He⁺ in a harmonic wire: a two-sided bound from Temple's inequality, and the terms that raise the lower bound

An electron moves at distance r from a charge 2 fixed at the origin, and at distance ρ from the z axis. A harmonic trap centred on the origin has frequency 0 along z and 25 across. E is the ground-state energy. In atomic units
  H = −∇²/2 + V, with V = 625ρ²/2 − 2/r.
The task is to bound E from both sides, without a basis set. Proved bounds are rounded outwards at each step, starting from unrounded values. The window and the final percentages come from the printed energies, and a number after “at most” is rounded up.

The configurations are 0 ≤ ρ ≤ r. The lowest state is unique and has no nodes, so it is a function of r and ρ. With Δ = ∇²,
  |∇r|² = 1, |∇ρ|² = 1, ∇r·∇ρ = ρ/r, Δr = 2/r, Δρ = 1/ρ.

Let E₁ be the next level among states of this form, or the start of their continuum if there is none. On these states (H − E)(H − E₁) ≥ 0, as no level lies between. For a trial state with mean ⟨H⟩ < E₁ and variance σ² = ⟨H²⟩ − ⟨H⟩², that gives
  ⟨H⟩ − σ²/(E₁ − ⟨H⟩) ≤ E ≤ ⟨H⟩ (Temple's inequality).
E₁ may be replaced by a proved lower bound that is still above ⟨H⟩, but not by a variational estimate, which is too high. So first bound E₁ from below.

Share the kinetic energy between K = −κ∇²/2 − 2/r and L = −η²∇²/2 + 625ρ²/2, with κ + η² = 1.
Take K first. This is hydrogen-like, with levels −2/(κn²), and among all states with this symmetry there is one with n = 1 below those with n = 2. So its two lowest levels are at least K₀ = −2/κ and K₁ = −1/(2κ).
Now take L. This is an oscillator with frequencies 25η across the axis and 0 along it. Motion along the axis is free, so the spectrum is continuous from its lowest point. So its two lowest levels are at least L₀ = 25η and L₁ = 25η.
By Weyl's inequality, E₁ is at least K₁ + L₀ and at least K₀ + L₁. Scan η from 0 to 0.95 in steps of 0.05. Some of the results, including the best, are:
  η | K₁ + L₀ | K₀ + L₁
  0 | −0.50 | −2.00
  0.3 | 6.95 | 5.30
  0.6 | 14.21 | 11.87
  0.9 | 19.86 | 11.97
The best is η = 0.9, which proves E₁ ≥ 19.86.

So use E₁ ≥ 19.86. Now take ψ = P exp(−S). For any function g,
  H(g exp(−S)) = (Wg + ∇S·∇g − Δg/2) exp(−S), with W = V + ΔS/2 − |∇S|²/2.
The variance is the mean square of Hψ/ψ − ⟨H⟩, the deviation of the local energy. Each round shows how much of it lies in a few regions, but chooses its term by scanning a fixed list of 19 terms for P and 3 for S, with S limited to three terms in all. A constant in a denominator is tried at two values, and the better is used. Terms are ranked by the lower bound that they give, or by ⟨H⟩ if they give none. The best term, one of the next four, the one with the lowest ⟨H⟩ and a few drawn at random are shortlisted and optimized more thoroughly, and the best of them is kept. A large variational calculation, which is no part of the proof, is done first to set the regions and the constants, to measure gains and to judge when to stop.
The tables below are only computed. Those of the shortlists use unrounded values, and leave out near-ties with the best. For each state that is kept, P is optimized again after S is rounded, and ⟨H⟩ and σ² are enclosed by quadrature with rigorous error bounds.

Start with S = 6.5r and P = 1. The local energy is
  W = 4.5/r − 21.125 + 312.5ρ²,
so its mean and variance follow from those of its terms, which are shown rounded:
  term | mean | covariances with the terms so far
  1/r | 6.5000 | 42.25
  ρ² | 0.047337 | −0.1538, 0.004482
Then ⟨H⟩ ≈ 22.918 and σ² ≤ 861. As ⟨H⟩ is above 19.86, this gives no lower bound yet.

Round 1. Of four regions, which may overlap, those with the most variance are:
  region | probability | share of σ² | mean deviation there
  r < 0.1 | 14% | 66% | 34
  ρ < 0.05 | 9% | 64% | 35
  ρ > 0.3 | 15% | 21% | 20
With S = αr, some shortlisted terms for P have these values of ∇S·∇g − Δg/2:
  g = ρ²/r: −2/r + 2ρ²/r³ + αρ²/r²
  g = ρ⁴/r: −8ρ²/r + 4ρ⁴/r³ + 3αρ⁴/r²
  g = r²ρ²: −2r² − 7ρ² + 4αrρ²
  g = r² − ρ²: −1 + 2αr − 2αρ²/r
With all the parameters optimized again for each shortlisted term:
  term | its coefficient | ⟨H⟩ | σ² | lower bound
  r² in S | 9.1 | 19.742 | 57.5 | −467
  ρ²/r in P | −1.3 | 20.128 | 616 | none
  ρ⁴/r in P | −2.1 | 21.507 | 719 | none
  r²ρ² in P | −1.7 | 22.088 | 800 | none
  r² − ρ² in P | 18 | 21.291 | 1000 | none
  ρ² in S | 11 | 17.754 | 4.29 | 15.72
Keep ρ² in S. Rounded, S = 2.1r + 10.5ρ² and P = 1.
Then ⟨H⟩ ≈ 17.733 and σ² ≤ 4.32. Temple's correction is at most 4.32/2.12 ≤ 2.04, which proves 15.69 ≤ E ≤ 17.74.

Round 2. Of four regions, which may overlap, those with the most variance are:
  region | probability | share of σ² | mean deviation there
  r > 0.5 | 19% | 42% | 2.6
  ρ < 0.05 | 7% | 6% | 1.7
  ρ > 0.3 | 9% | 28% | 1.1
With S = αr + βρ², some shortlisted terms for P have these values of ∇S·∇g − Δg/2:
  g = ρ⁴: −8ρ² + 4αρ⁴/r + 8βρ⁴
With all the parameters optimized again for each shortlisted term:
  term | its coefficient | ⟨H⟩ | σ² | lower bound
  ρ⁴/(0.5 + r)² in P | −2.0 | 17.741 | 4.08 | 15.82
  ρ⁴ in P | −2.1 | 17.723 | 3.73 | 15.98
  r² in S | 1.7 | 17.485 | 1.13 | 17.01
Keep r² in S. Rounded, S = 1.87r + 9ρ² + 1.8r² and P = 1.
Then ⟨H⟩ ≈ 17.4879 and σ² ≤ 1.15. Temple's correction is at most 1.15/2.37 ≤ 0.486, which proves 17.001 ≤ E ≤ 17.488.

Round 3. Of four regions, which may overlap, those with the most variance are:
  region | probability | share of σ² | mean deviation there
  r > 0.5 | 7% | 36% | −0.8
  ρ < 0.05 | 7% | 20% | 0.9
  ρ > 0.3 | 8% | 15% | 0.5
With S = αr + βρ² + γr², some shortlisted terms for P have these values of ∇S·∇g − Δg/2:
  g = 1/(0.2 + r): 1/(r(0.2 + r)²) − α/(0.2 + r)² − 2βρ²/(r(0.2 + r)²) − 2γr/(0.2 + r)² − 1/(0.2 + r)³
With all the parameters optimized again for each shortlisted term:
  term | its coefficient | ⟨H⟩ | σ² | lower bound
  ρ⁴/(0.5 + r)² in P | −2.3 | 17.4842 | 0.840 | 17.131
  ρ²/(0.2 + r²) in P | 0.44 | 17.4645 | 0.234 | 17.367
  1/(0.2 + r) in P | 0.020 | 17.4928 | 1.01 | 17.067
  ρ²/(0.2 + r) in P | 0.83 | 17.4633 | 0.210 | 17.376
Keep ρ²/(0.2 + r) in P. Rounded, S = 2.05r + 10.4ρ² + 1.3r² and P = 1 + 0.85ρ²/(0.2 + r).
Then ⟨H⟩ ≈ 17.46412 and σ² ≤ 0.215. Temple's correction is at most 0.215/2.39 ≤ 0.0900, which proves 17.3741 ≤ E ≤ 17.4642.

Round 4. Of four regions, which may overlap, those with the most variance are:
  region | probability | share of σ² | mean deviation there
  r > 0.5 | 8% | 54% | −0.4
  ρ < 0.05 | 7% | 11% | −0.31
  ρ > 0.3 | 8% | 22% | −0.17
With S = αr + βρ² + γr², some shortlisted terms for P have these values of ∇S·∇g − Δg/2:
  g = r³: −6r + 3αr² + 6βrρ² + 6γr³
  g = r² − ρ²: −1 + 2αr − 2αρ²/r + 4γr² − 4γρ²
  g = ρ⁴/r²: −8ρ²/r² + 7ρ⁴/r⁴ + 2αρ⁴/r³ + 8βρ⁴/r² − 4βρ⁶/r⁴ + 4γρ⁴/r²
With all the parameters optimized again for each shortlisted term:
  term | its coefficient | ⟨H⟩ | σ² | lower bound
  r³ in P | 0.38 | 17.4593 | 0.185 | 17.382
  r² − ρ² in P | 0.38 | 17.4635 | 0.190 | 17.384
  ρ⁴/r² in P | 0.39 | 17.4601 | 0.128 | 17.407
  ρ⁴/(0.2 + r)² in P | 1.6 | 17.4589 | 0.0949 | 17.419
  1/(0.2 + r) in P | −0.0028 | 17.4623 | 0.205 | 17.377
Keep ρ⁴/(0.2 + r)² in P. Rounded, S = 2.07r + 11.2ρ² + 1.15r² and P = 1 + 1.05ρ²/(0.2 + r) + 1.6ρ⁴/(0.2 + r)².
Then ⟨H⟩ ≈ 17.45888 and σ² ≤ 0.0949. Temple's correction is at most 0.0949/2.40 ≤ 0.0396, which proves 17.4192 ≤ E ≤ 17.4589.

Round 5. Of four regions, which may overlap, those with the most variance are:
  region | probability | share of σ² | mean deviation there
  r < 0.1 | 7% | 20% | −0.21
  r > 0.5 | 9% | 50% | −0.24
  ρ < 0.05 | 7% | 28% | −0.05
With S = αr + βρ² + γr², some shortlisted terms for P have these values of ∇S·∇g − Δg/2:
  g = 1/(0.2 + r²): 3/(0.2 + r²)² − 2αr/(0.2 + r²)² − 4βρ²/(0.2 + r²)² − 4γr²/(0.2 + r²)² − 4r²/(0.2 + r²)³
  g = ρ⁶/r⁵: −18ρ⁴/r⁵ + 20ρ⁶/r⁷ + αρ⁶/r⁶ + 12βρ⁶/r⁵ − 10βρ⁸/r⁷ + 2γρ⁶/r⁵
  g = ρ⁴/r: −8ρ²/r + 4ρ⁴/r³ + 3αρ⁴/r² + 8βρ⁴/r − 2βρ⁶/r³ + 6γρ⁴/r
  g = r: −1/r + α + 2βρ²/r + 2γr
  g = ρ²: −2 + 2αρ²/r + 4βρ² + 4γρ²
With all the parameters optimized again for each shortlisted term:
  term | its coefficient | ⟨H⟩ | σ² | lower bound
  1/(0.2 + r²) in P | 0.016 | 17.45616 | 0.0652 | 17.4290
  ρ⁶/r⁵ in P | −0.0048 | 17.45895 | 0.0934 | 17.4200
  ρ⁴/r in P | −0.93 | 17.45919 | 0.0919 | 17.4209
  r in P | 0.83 | 17.45734 | 0.0894 | 17.4201
  ρ² in P | 0.19 | 17.45911 | 0.0943 | 17.4198
  r³ in P | 0.71 | 17.45488 | 0.0365 | 17.4397
Keep r³ in P. Rounded, S = 2.03r + 11.14ρ² + 1.6r² and P = 1 + 1.06ρ²/(0.2 + r) + 1.76ρ⁴/(0.2 + r)² + 0.8r³.
Then ⟨H⟩ ≈ 17.45483 and σ² ≤ 0.0373. Temple's correction is at most 0.0373/2.40 ≤ 0.0156, which proves 17.4392 ≤ E ≤ 17.4549.

Round 6. Of four regions, which may overlap, those with the most variance are:
  region | probability | share of σ² | mean deviation there
  r > 0.5 | 9% | 40% | 0.05
  ρ < 0.05 | 7% | 21% | −0.06
  ρ > 0.3 | 8% | 25% | 0.13
With S = αr + βρ² + γr², some shortlisted terms for P have these values of ∇S·∇g − Δg/2:
  g = rρ²: −2r − 3ρ²/r + 3αρ² + 4βrρ² + 2βρ⁴/r + 6γrρ²
  g = ρ²/r: −2/r + 2ρ²/r³ + αρ²/r² + 4βρ²/r − 2βρ⁴/r³ + 2γρ²/r
With all the parameters optimized again for each shortlisted term:
  term | its coefficient | ⟨H⟩ | σ² | lower bound
  rρ² in P | −2.3 | 17.45470 | 0.0129 | 17.4493
  r in P | −0.18 | 17.45445 | 0.0339 | 17.4404
  ρ⁴/r² in P | −0.24 | 17.45482 | 0.0309 | 17.4420
  ρ²/(0.2 + r²) in P | 0.20 | 17.45499 | 0.0203 | 17.4466
  ρ²/r in P | −0.024 | 17.45494 | 0.0316 | 17.4418
  ρ² in P | 0.32 | 17.45504 | 0.0335 | 17.4411
Keep rρ² in P, although r in P gives a lower ⟨H⟩. Rounded, S = 2.02r + 9.5ρ² + 1.66r² and P = 1 + 0.61ρ²/(0.2 + r) + 0.8ρ⁴/(0.2 + r)² + 0.88r³ − 2.28rρ².
Then ⟨H⟩ ≈ 17.454697 and σ² ≤ 0.0130. Temple's correction is at most 0.0130/2.40 ≤ 0.00542, which proves 17.44927 ≤ E ≤ 17.45470.

Round 7. Of four regions, which may overlap, those with the most variance are:
  region | probability | share of σ² | mean deviation there
  r < 0.1 | 7% | 12% | −0.02
  r > 0.5 | 9% | 73% | −0.03
  ρ < 0.05 | 7% | 19% | within ±0.005
With S = αr + βρ² + γr², some shortlisted terms for P have these values of ∇S·∇g − Δg/2:
  g = ρ⁴: −8ρ² + 4αρ⁴/r + 8βρ⁴ + 8γρ⁴
  g = r²: −3 + 2αr + 4βρ² + 4γr²
With all the parameters optimized again for each shortlisted term:
  term | its coefficient | ⟨H⟩ | σ² | lower bound
  r² − ρ² in P | −0.30 | 17.453848 | 0.00571 | 17.45147
  1/(0.2 + r) in P | −0.0035 | 17.454343 | 0.0103 | 17.45005
  ρ⁴ in P | 0.74 | 17.454685 | 0.0119 | 17.44976
  r² in P | −0.27 | 17.453882 | 0.00701 | 17.45097
Keep r² − ρ² in P. Rounded, S = 2.017r + 9.8ρ² + 1.37r² and P = 1 + 0.61ρ²/(0.2 + r) + 0.8ρ⁴/(0.2 + r)² + 0.82r³ − 2.2rρ² − 0.3(r² − ρ²).
Then ⟨H⟩ ≈ 17.453870 and σ² ≤ 0.00584. Temple's correction is at most 0.00584/2.40 ≤ 0.00244, which proves 17.45143 ≤ E ≤ 17.45388.
Only seven rounds were planned, so stop here.

The window is 0.0025 wide, at most 3.3×10⁻⁴ of the binding energy below the continuum at 25. The large variational calculation gives E ≈ 17.45369 and E₁ ≤ 24.22 (computed). So 92% of the window lies below E, and a better bound on E₁ could cut Temple's correction by at most 65%.